Uncertainty principles compared for a Coulomb-plus-linear potential in two dimensions

(a) A particle in two dimensions has H = −∇² + V with V = 2r + 6/r (ħ²/2m = 1). E₀ is its lowest energy with angular momentum ℓ = 1. Find which inequalities for the kinetic energy T bound E₀, and how well.
(b) As in (a), with V = 4r + 6/r.
(c) As in (a), with V = 9r + 6/r.

Bounds are rounded outwards (lower ones down, upper ones up). Gaps and percentages come from the rounded numbers as printed.

(a) Writing ψ = re^(iθ)f(r) makes f a radial function in 4 dimensions, with ∇²f = f″ + 3f′/r and weight r³.

The radial field r^q has divergence (q + 3)r^(q − 1), so Cauchy–Schwarz gives 4T⟨r^(2q)⟩ ≥ (q + 3)²⟨r^(q − 1)⟩². The power means ⟨r^k⟩^(1/k) grow with k.

Hardy, q = −1. T ≥ ⟨1/r²⟩, so H ≥ U = 2r + 6/r + 1/r², and
  r²(U − 289/40) = 2r³ − 289r²/40 + 6r + 1 = (r − 15/8)²(2r + 11/40) + 17/512 ≥ 0
gives E₀ ≥ 289/40 = 7.225.

Coulomb, q = 0. With s = 1/⟨1/r⟩, T ≥ 9/(4s²), while ⟨r⟩ ≥ s and ⟨1/r⟩ = 1/s. So ⟨H⟩ ≥ F = 2s + 6/s + 9/(4s²), and
  s²(F − 151/20) = 2s³ − 151s²/20 + 6s + 9/4 = (s − 2)²(2s + 1/4) + (1/5)(s − 5/2)² ≥ 0
gives E₀ ≥ 151/20 = 7.55.

Intermediate, q = 1/2. With s = ⟨r⟩, ⟨1/√r⟩² ≥ 1/s and T ≥ 49/(16s²), while ⟨r⟩ = s and ⟨1/r⟩ ≥ 1/s. So ⟨H⟩ ≥ F = 2s + 6/s + 49/(16s²), and
  s²(F − 31/4) = 2s³ − 31s²/4 + 6s + 49/16 = 2s(s − 21/10)² + (13/20)(s − 141/65)² + 101/26000 ≥ 0
gives E₀ ≥ 31/4 = 7.75.

Heisenberg, q = 1. With s = √⟨r²⟩, T ≥ 4/s². But ⟨r⟩ ≤ s points the wrong way for 2r, so the minimum of 2s + 6/s + 4/s², about 7.954, is not shown to be a bound.

Upper bound. The mean energy of any trial state is at least E₀. The state f = e^(−a²r²/2) has ⟨rⁿ⁺²⟩/⟨rⁿ⟩ = (n + 4)/(2a²) and ⟨r⟩ = 3√π/(4a), and kinetic energy 2a². So ⟨H⟩ = 2a² + 3√π/(2a) + 3√π·a, which has a minimum near a = 0.589, and a = 3/5 gives E₀ ≤ 18/25 + 5√π/2 + 9√π/5 = 18/25 + 43√π/10 < 8.342.

A more flexible state does better. Take f = (1 − r/6)φ with φ = r^(5/2) e^(−5r/3), so that f′/φ = 5r/18 − 9/4 + 5/(2r). Averaging over the normalized φ², ⟨rⁿ⁺¹⟩/⟨rⁿ⟩ = 3(n + 9)/10, so ⟨1/r²⟩ = 25/126, ⟨1/r⟩ = 5/12, ⟨r⟩ = 27/10, ⟨r²⟩ = 81/10 and ⟨r³⟩ = 2673/100. Then
  norm = ⟨r²/36 − r/3 + 1⟩ = 9/40 − 9/10 + 1 = 13/40
  kinetic = ⟨25r²/324 − 5r/4 + 929/144 − 45/(4r) + 25/(4r²)⟩ = 5/8 − 27/8 + 929/144 − 75/16 + 625/504 = 16/63
  potential = ⟨r³/18 − 2r²/3 + 13r/6 − 2 + 6/r⟩ = 297/200 − 27/5 + 117/20 − 2 + 5/2 = 487/200
and E₀ ≤ (16/63 + 487/200)/(13/40) = 33881/4095 < 8.274.

So 7.750 ≤ E₀ ≤ 8.274, a gap of 39% of the height above the bottom of the well (1.33). Numerically (uncertified) E₀ ≈ 8.2566. On the same scale the lower bounds 7.225, 7.550 and 7.750 miss it by 78%, 53% and 38%, and the upper bounds 8.342 and 8.274 by 6.4% and 1.3%.

(b) Hardy, q = −1. T ≥ ⟨1/r²⟩, so H ≥ U = 4r + 6/r + 1/r², and
  r²(U − 83/8) = 4r³ − 83r²/8 + 6r + 1 = 4r(r − 11/8)² + (5/8)(r − 5/4)² + 3/128 ≥ 0
gives E₀ ≥ 83/8 = 10.375.

Coulomb, q = 0. With s = 1/⟨1/r⟩, T ≥ 9/(4s²), while ⟨r⟩ ≥ s and ⟨1/r⟩ = 1/s. So ⟨H⟩ ≥ F = 4s + 6/s + 9/(4s²), and
  s²(F − 11) = 4s³ − 11s² + 6s + 9/4 = (s − 3/2)²(4s + 1) ≥ 0
gives E₀ ≥ 11.

Intermediate, q = 1/2. With s = ⟨r⟩, ⟨1/√r⟩² ≥ 1/s and T ≥ 49/(16s²), while ⟨r⟩ = s and ⟨1/r⟩ ≥ 1/s. So ⟨H⟩ ≥ F = 4s + 6/s + 49/(16s²), and
  s²(F − 34/3) = 4s³ − 34s²/3 + 6s + 49/16 = 4s(s − 19/12)² + (4/3)(s − 145/96)² + 143/6912 ≥ 0
gives E₀ ≥ 34/3 > 11.333.

Heisenberg, q = 1. With s = √⟨r²⟩, T ≥ 4/s². But ⟨r⟩ ≤ s points the wrong way for 4r, so the minimum of 4s + 6/s + 4/s², about 11.71, is not shown to be a bound.

Upper bound. The state f = e^(−a²r²/2) has ⟨rⁿ⁺²⟩/⟨rⁿ⟩ = (n + 4)/(2a²) and ⟨r⟩ = 3√π/(4a), and kinetic energy 2a². So ⟨H⟩ = 2a² + 3√π/a + 3√π·a, which has a minimum near a = 0.792, and a = 3/4 gives E₀ ≤ 9/8 + 4√π + 9√π/4 = 9/8 + 25√π/4 < 12.203.

A more flexible state does better. Take f = (1 − r/5)φ with φ = r² e^(−2r), so that f′/φ = 2r/5 − 13/5 + 2/r. Averaging over the normalized φ², ⟨rⁿ⁺¹⟩/⟨rⁿ⟩ = (n + 8)/4, so ⟨1/r²⟩ = 8/21, ⟨1/r⟩ = 4/7, ⟨r⟩ = 2, ⟨r²⟩ = 9/2 and ⟨r³⟩ = 45/4. Then
  norm = ⟨r²/25 − 2r/5 + 1⟩ = 9/50 − 4/5 + 1 = 19/50
  kinetic = ⟨4r²/25 − 52r/25 + 209/25 − 52/(5r) + 4/r²⟩ = 18/25 − 104/25 + 209/25 − 208/35 + 32/21 = 263/525
  potential = ⟨4r³/25 − 8r²/5 + 106r/25 − 12/5 + 6/r⟩ = 9/5 − 36/5 + 212/25 − 12/5 + 24/7 = 719/175
and E₀ ≤ (263/525 + 719/175)/(19/50) = 4840/399 < 12.131.

So 11.333 ≤ E₀ ≤ 12.131, a gap of 35% of the height above the bottom of the well (2.30). Numerically (uncertified) E₀ ≈ 12.0974. On the same scale the lower bounds 10.375, 11.000 and 11.333 miss it by 75%, 48% and 33%, and the upper bounds 12.203 and 12.131 by 4.6% and 1.5%.

(c) Hardy, q = −1. T ≥ ⟨1/r²⟩, so H ≥ U = 9r + 6/r + 1/r², and
  r²(U − 191/12) = 9r³ − 191r²/12 + 6r + 1 = 9r(r − 19/20)² + (71/60)(r − 9/10)² + 3r/400 + 83/2000 ≥ 0
gives E₀ ≥ 191/12 > 15.91.

Coulomb, q = 0. With s = 1/⟨1/r⟩, T ≥ 9/(4s²), while ⟨r⟩ ≥ s and ⟨1/r⟩ = 1/s. So ⟨H⟩ ≥ F = 9s + 6/s + 9/(4s²), and
  s²(F − 103/6) = 9s³ − 103s²/6 + 6s + 9/4 = 9s(s − 13/12)² + (7/3)(s − 219/224)² + 141/7168 ≥ 0
gives E₀ ≥ 103/6 > 17.16.

Intermediate, q = 1/2. With s = ⟨r⟩, ⟨1/√r⟩² ≥ 1/s and T ≥ 49/(16s²), while ⟨r⟩ = s and ⟨1/r⟩ ≥ 1/s. So ⟨H⟩ ≥ F = 9s + 6/s + 49/(16s²), and
  s²(F − 143/8) = 9s³ − 143s²/8 + 6s + 49/16 = (s − 9/8)²(9s + 143/64) + (9/64)(s − 31/24)² ≥ 0
gives E₀ ≥ 143/8 > 17.87.

Heisenberg, q = 1. With s = √⟨r²⟩, T ≥ 4/s². But ⟨r⟩ ≤ s points the wrong way for 9r, so the minimum of 9s + 6/s + 4/s², about 18.58, is not shown to be a bound.

Upper bound. The state f = e^(−a²r²/2) has ⟨rⁿ⁺²⟩/⟨rⁿ⟩ = (n + 4)/(2a²) and ⟨r⟩ = 3√π/(4a), and kinetic energy 2a². So ⟨H⟩ = 2a² + 27√π/(4a) + 3√π·a, which has a minimum near a = 1.11, and a = 7/6 gives E₀ ≤ 49/18 + 81√π/14 + 7√π/2 = 49/18 + 65√π/7 < 19.19.

So 17.87 ≤ E₀ ≤ 19.19, a gap of 30% of the height above the bottom of the well (4.37). Numerically (uncertified) E₀ ≈ 19.069. On the same scale the lower bounds 15.91, 17.16 and 17.87 miss it by 72%, 44% and 27%, and the upper by 2.8%.